Choosing moments to bound the energy of an eight-site piece of the triangular lattice in the extended Hubbard model

The sites, with one orbital each, lie on a triangular grid:

 1   2   3
   4   5   6
         7   8

The 13 nearest-neighbour bonds are 1–2–3, 4–5–6–7–8, 1–4, 2–4, 2–5, 3–5, 3–6, 5–7 and 6–8. The Hamiltonian is H = −t Σ hᵢⱼ + U Σ nᵢ↑nᵢ↓ + V Σ (nᵢ − 1)(nⱼ − 1), where hᵢⱼ = Σσ (c†ᵢσ cⱼσ + h.c.) hops along a bond. Here t = 1, U = 4 and V = 2 on the bonds, so energies are in units of t.

E₀ is the lowest energy of this finite lattice model with four electrons. Which of 10 families of constraints raise a lower bound on it most cheaply?

Bounds are rounded outwards (lower ones down, upper ones up), and in the table of candidates, shares between 1.5% and 2% are rounded down. Unless stated otherwise, gaps and percentages come from the printed numbers.

The one-electron levels are −3.520, −2, −0.558, 0.284, 1 (twice), 1.794 and 2, so four free electrons close a shell below a gap of 1.442, at a total of −11.04. With the interaction, the best determinant found gives E₀ ≤ −6.4048, and a Lanczos vector of spin 0 over 784 determinants gives E₀ ≤ −6.6788. Their difference, 0.2740, serves as the correlation energy.

A ground state makes the matrix ⟨A†B⟩ positive semidefinite for A, B in any list of operators, and has ⟨A†(Σnᵢ − 4)⟩ = 0, so the least ⟨H⟩ under these conditions is a lower bound. The first list has 1, cᵢσ, nᵢ, nᵢ↑nᵢ↓, cᵢ↑cᵢ↓, the spins Sᵢ and their adjoints. Averaging over spin rotations and the symmetry (1↔8, 2↔6, 4↔7) leaves 119 unknown moments, and the bound is −9.3415. No state has the optimal moments found. They make site 5 empty, single and double with probabilities p₀ = 0.655, p₁ = 0.004 and p₂ = 0.341, for which Cauchy–Schwarz limits √(⟨h₂₅⟩² + ⟨h₃₅⟩² + ⟨h₄₅⟩² + ⟨h₅₆⟩² + ⟨h₅₇⟩²) to √(8p₁)(√p₀ + √p₂) = 0.25, yet they have √(0.973² + 0.725² + 0.672² + 0.973² + 0.672²) = 1.82.

At site 3 the equations of motion are
  [c₃↑, H] = −c₂↑ − c₅↑ − c₆↑ + 4n₃↓c₃↑ + φc₃↑,
  [n₃↓c₃↑, H] = 4n₃↓c₃↑ + φn₃↓c₃↑ − (n₃↓c₂↑ − S⁻₃c₂↓ + c†₂↓c₃↑c₃↓) − (n₃↓c₅↑ − S⁻₃c₅↓ + c†₅↓c₃↑c₃↓) − (n₃↓c₆↑ − S⁻₃c₆↓ + c†₆↓c₃↑c₃↓),
where φ = 2(n₂ − 1) + 2(n₅ − 1) + 2(n₆ − 1) is the potential of the other sites.
They suggest some of these 10 candidates, each taken together with adjoints, spin-rotated images and i ↔ j:
- Hubbard operators: nᵢ↓cᵢ↑ on the 8 sites
- bond hops: c†ᵢσ cⱼσ′ on the 13 bonds
- spin-dressed electrons: Sᶻᵢcⱼ↑ + S⁻ᵢcⱼ↓ on the 13 bonds
- pair-dressed holes: c†ⱼ↓cᵢ↑cᵢ↓ on the 13 bonds
- electron triples: cᵢ↑cᵢ↓cⱼ↑ on the 13 bonds
- spin twists: Sᵢ×Sⱼ on the 13 bonds
- distant spin dressings: Sᶻᵢcₖ↑ + S⁻ᵢcₖ↓ on the 10 pairs i, k two bonds apart
- distant pairs: cᵢσ cₖσ′ on the 10 pairs i, k two bonds apart
- two-site density matrices: ρ ⪰ 0 on the 13 bonds
- three-site density matrices: ρ ⪰ 0 on the 21 connected triples

Each round tries every candidate left. The table gives the share of the remaining gap that it closes, and in brackets the moments that it adds. Of those that close at least 2% and a third of the round's largest share, the best per added moment is kept. A row ends when its family is kept. We stop after six rounds. Figures for sets whose bounds aren't printed use unrounded values.

candidate | round 1 | round 2 | round 3 | round 4 | round 5 | round 6
Hubbard operators | 10% (45) | 0.2% (31) | 0% (8) | 9% (38)
bond hops | 91% (258)
spin-dressed electrons | 0.2% (246) | 4% (190) | 6% (123)
pair-dressed holes | 3% (224) | 6% (165) | 1% (123) | 13% (292) | 12% (322)
electron triples | 5% (218) | 2% (175) | 1% (93) | 1% (93) | 1% (93) | 1% (83)
spin twists | <0.1% (42) | 1% (127) | 3% (69) | 1.9% (69) | 1% (69) | 1% (69)
distant spin dressings | <0.1% (163) | 0.1% (131) | 0% (115) | 3% (298) | 5% (310) | 8% (414)
distant pairs | 0% (92) | 1% (53) | 1% (43) | 1% (43) | 1% (43) | 1% (26)
two-site density matrices | 28% (21) | 13% (7) | 0% (0) | 0% (0) | 0% (0) | 0% (0)
three-site density matrices | 82% (775) | 47% (653)

round | added | moments | largest block | seconds for the kept set | E₀ ≥ | gap/correlation energy
1 | bond hops | 377 | 24 | 0.2 | −6.9193 | 88%
2 | three-site density matrices | 1030 | 24 | 1.3 | −6.8060 | 46%
3 | spin-dressed electrons | 1153 | 24 | 1.5 | −6.7990 | 44%
4 | Hubbard operators | 1191 | 24 | 2.1 | −6.7884 | 40%
5 | pair-dressed holes | 1513 | 38 | 3.6 | −6.7749 | 35%
6 | distant spin dressings | 1927 | 48 | 5.4 | −6.7672 | 32%

The pair-dressed holes work together with the spin-dressed electrons: they raise the bound by 0.001 in round 3, but by 0.016 in round 4. Once the bond hops are in, the gain from three-site density matrices falls from 2.196 to 0.1133. Leaving one family out of the final set multiplies its gap by 3.3 (bond hops), 1.80 (three-site density matrices), 1.35 (spin-dressed electrons), 1.10 (Hubbard operators), 1.18 (pair-dressed holes) and 1.09 (distant spin dressings).

Here are some uncertified moments of the optima found, beside the symmetry-averaged trial state's. Some spin correlations are left out.

moment | round 1 | round 2 | round 6 | trial state
⟨n₁⟩ | 0.247 | 0.239 | 0.240 | 0.229
⟨n₂⟩ | 0.901 | 0.921 | 0.926 | 0.950
⟨n₃⟩ | 0.186 | 0.177 | 0.172 | 0.160
⟨n₄⟩ | 0.419 | 0.423 | 0.421 | 0.424
⟨n₅⟩ | 0.680 | 0.657 | 0.654 | 0.635
⟨n₁↑n₁↓⟩ | 0.003 | 0.006 | 0.006 | 0.006
⟨n₂↑n₂↓⟩ | 0.155 | 0.172 | 0.177 | 0.191
⟨n₃↑n₃↓⟩ | 0.002 | 0.004 | 0.004 | 0.004
⟨n₄↑n₄↓⟩ | 0.021 | 0.024 | 0.025 | 0.026
⟨n₅↑n₅↓⟩ | 0.091 | 0.086 | 0.091 | 0.090
⟨h₁₂⟩ | 0.896 | 0.885 | 0.882 | 0.886
⟨h₁₄⟩ | 0.616 | 0.602 | 0.598 | 0.597
⟨h₂₃⟩ | 0.501 | 0.505 | 0.497 | 0.492
⟨h₂₄⟩ | 1.171 | 1.198 | 1.204 | 1.235
⟨h₂₅⟩ | 0.935 | 0.962 | 0.962 | 0.971
⟨S₁·S₂⟩ | – | −0.079 | −0.078 | −0.080
⟨S₁·S₄⟩ | – | −0.027 | −0.028 | −0.028
⟨S₂·S₃⟩ | – | −0.022 | −0.021 | −0.021
⟨S₂·S₄⟩ | – | −0.181 | −0.181 | −0.185

The mean occupations per one-electron orbital, each rounded on its own, are:

level | round 1 | round 2 | round 6 | trial state
−3.520 | 1.967 | 1.951 | 1.933 | 1.931
−2.000 | 1.765 | 1.801 | 1.812 | 1.839
−0.558 | 0.029 | 0.026 | 0.034 | 0.020
0.284 | 0.039 | 0.037 | 0.037 | 0.025
1.000 | 0.058 | 0.066 | 0.067 | 0.068
1.794 | 0.038 | 0.037 | 0.040 | 0.041
2.000 | 0.047 | 0.017 | 0.009 | 0.009

With the multipliers checked in interval arithmetic, the families kept give −6.7672 ≤ E₀ ≤ −6.6788. For other values of V, here is the bracket with the first list and Hubbard operators, and the share of it that one more family closes.

V | 0 | 0.5 | 1 | 4
E₀ ≤ | −9.579 | −8.610 | −7.792 | −7.443
E₀ ≥ | −9.862 | −9.412 | −9.124 | −11.713
bond hops | 37% | 72% | 81% | 81%
spin-dressed electrons | 70% | 28% | 15% | 13%
pair-dressed holes | 40% | 17% | 11% | 12%
electron triples | 0% | 12% | 10% | 34%
spin twists | 0% | 0% | 0% | 0%
distant spin dressings | 53% | 12% | 4% | 2%
distant pairs | 0% | 0% | 0% | 2%
two-site density matrices | 25% | 25% | 24% | 56%
three-site density matrices | 67% | 80% | 81% | 95%